A strict-correlation bound on the ground state of four electrons hopping on 5 sites of a square lattice

A finite lattice model has four spin-½ electrons, at most two per site. The sites are A (0,0), B (1,0), C (0,1), D (1,1), E (1,2):

  A B
  C D
    E

The gate-screened pair energy 100(1/r − 1/√(r² + 16)) is rounded to w = 76, 47, 28, 23 at squared distances r² = 1, 2, 4, 5. A pair on one site has w = 150. With n_i counting the particles on site i, the Hamiltonian is Ĥ = T + W, where W is the total repulsion and T hops with amplitude −t = −20 along the bonds AB, AC, BD, CD, DE. E₀ is its lowest eigenvalue.

Bounds are rounded outwards (lower ones down, upper ones up). Gaps come from the printed numbers.

The pair energies are
    A   B   C   D   E
A 150  76  76  47  23
B     150  47  76  28
C         150  76  47
D             150  76
E                 150

Upper bounds. Without hopping, the best configuration (list of occupied sites) is ABCE, with repulsion 76 + 76 + 23 + 47 + 28 + 47 = 297, so E₀ ≤ 297. A trial vector from diagonalizing 100 states of least |S_z| gives E₀ ≤ 250.69, with ⟨n⟩ = A 0.91, B 0.95, C 0.64, D 0.40, E 1.11 (rounding makes them total 4.01). Gaps are relative to the 46.31 that hopping gains.

Lower bounds. For any potential u, Ĥ = (T + Σ u_i n_i) + (W − Σ u_i n_i). The first part describes free fermions, and is at least the sum of its lowest filled levels, which are rounded down here. The second is classical, and is at least its minimum over the 45 configurations.
1. Take u = 0. The filled levels sum to −2·42.72 − 2·13.25 = −111.94. The classical minimum is 297, at ABCE. So E₀ ≥ 185.06 (gap 142%).
2. Take the mean field of the trial occupations, Σ_{j≠i} w_ij ⟨n_j⟩ + 75⟨n_i⟩, rounded and shifted: u = (42, 41, 53, 87, 0). The filled levels sum to −2·5.72 + 2·11.96 = 12.48. The classical minimum is 326 − 170 = 156, at ABDE. So E₀ ≥ 168.48 (gap 178%).
3. Maximize over u, which is Kohn–Sham theory with the strictly correlated functional, and round: u = (8, 0, 16, 45, 19). The filled levels sum to −2·28.22 + 2·8.00 = −40.44. The classical minimum is 297 − 43 = 254, at ABCE (tied with ABDE). So E₀ ≥ 213.56 (gap 80%).

Before u is rounded, mixtures of the free ground states and of the classical minima share one density, A 1.00, B 1.00, C 0.52, D 0.48, E 1.00 (uncertified). The gap of 37.13 has two sources: the trial vector lies 17.15 above step 3's sum of levels and 19.98 above its classical minimum. Eight of the vector's likeliest configurations are
configuration | repulsion W | Σu | W − Σu above its minimum | probability
ABCE | 76 + 76 + 23 + 47 + 28 + 47 = 297 | 43 | 0 | 0.380
ABDE | 76 + 47 + 23 + 76 + 28 + 76 = 326 | 72 | 0 | 0.220
ABEE | 76 + 23 + 23 + 28 + 28 + 150 = 328 | 46 | 28 | 0.085
BBCE | 150 + 47 + 28 + 47 + 28 + 47 = 347 | 35 | 58 | 0.052
BCDE | 47 + 76 + 28 + 76 + 47 + 76 = 350 | 80 | 16 | 0.043
AADE | 150 + 47 + 23 + 47 + 23 + 76 = 366 | 80 | 32 | 0.032
ACDE | 76 + 47 + 23 + 76 + 47 + 76 = 345 | 88 | 3 | 0.032
BCCE | 47 + 47 + 28 + 150 + 47 + 47 = 366 | 51 | 61 | 0.026

Changing the hopping, with u optimized anew and each gap relative to that hopping's gain:
t | E₀ ≥, with u = 0 | E₀ ≥, best u | E₀ ≤ | gap
2 | 285.8 | 290.94 | 296.40 | 910%
5 | 269.0 | 280.51 | 293.31 | 347%
15 | 213.0 | 237.60 | 268.63 | 109%
20 | 185.0 | 213.56 | 250.69 | 80%
50 | 17.2 | 52.79 | 101.29 | 25%
200 | −822.2 | −784.35 | −723.00 | 6.0%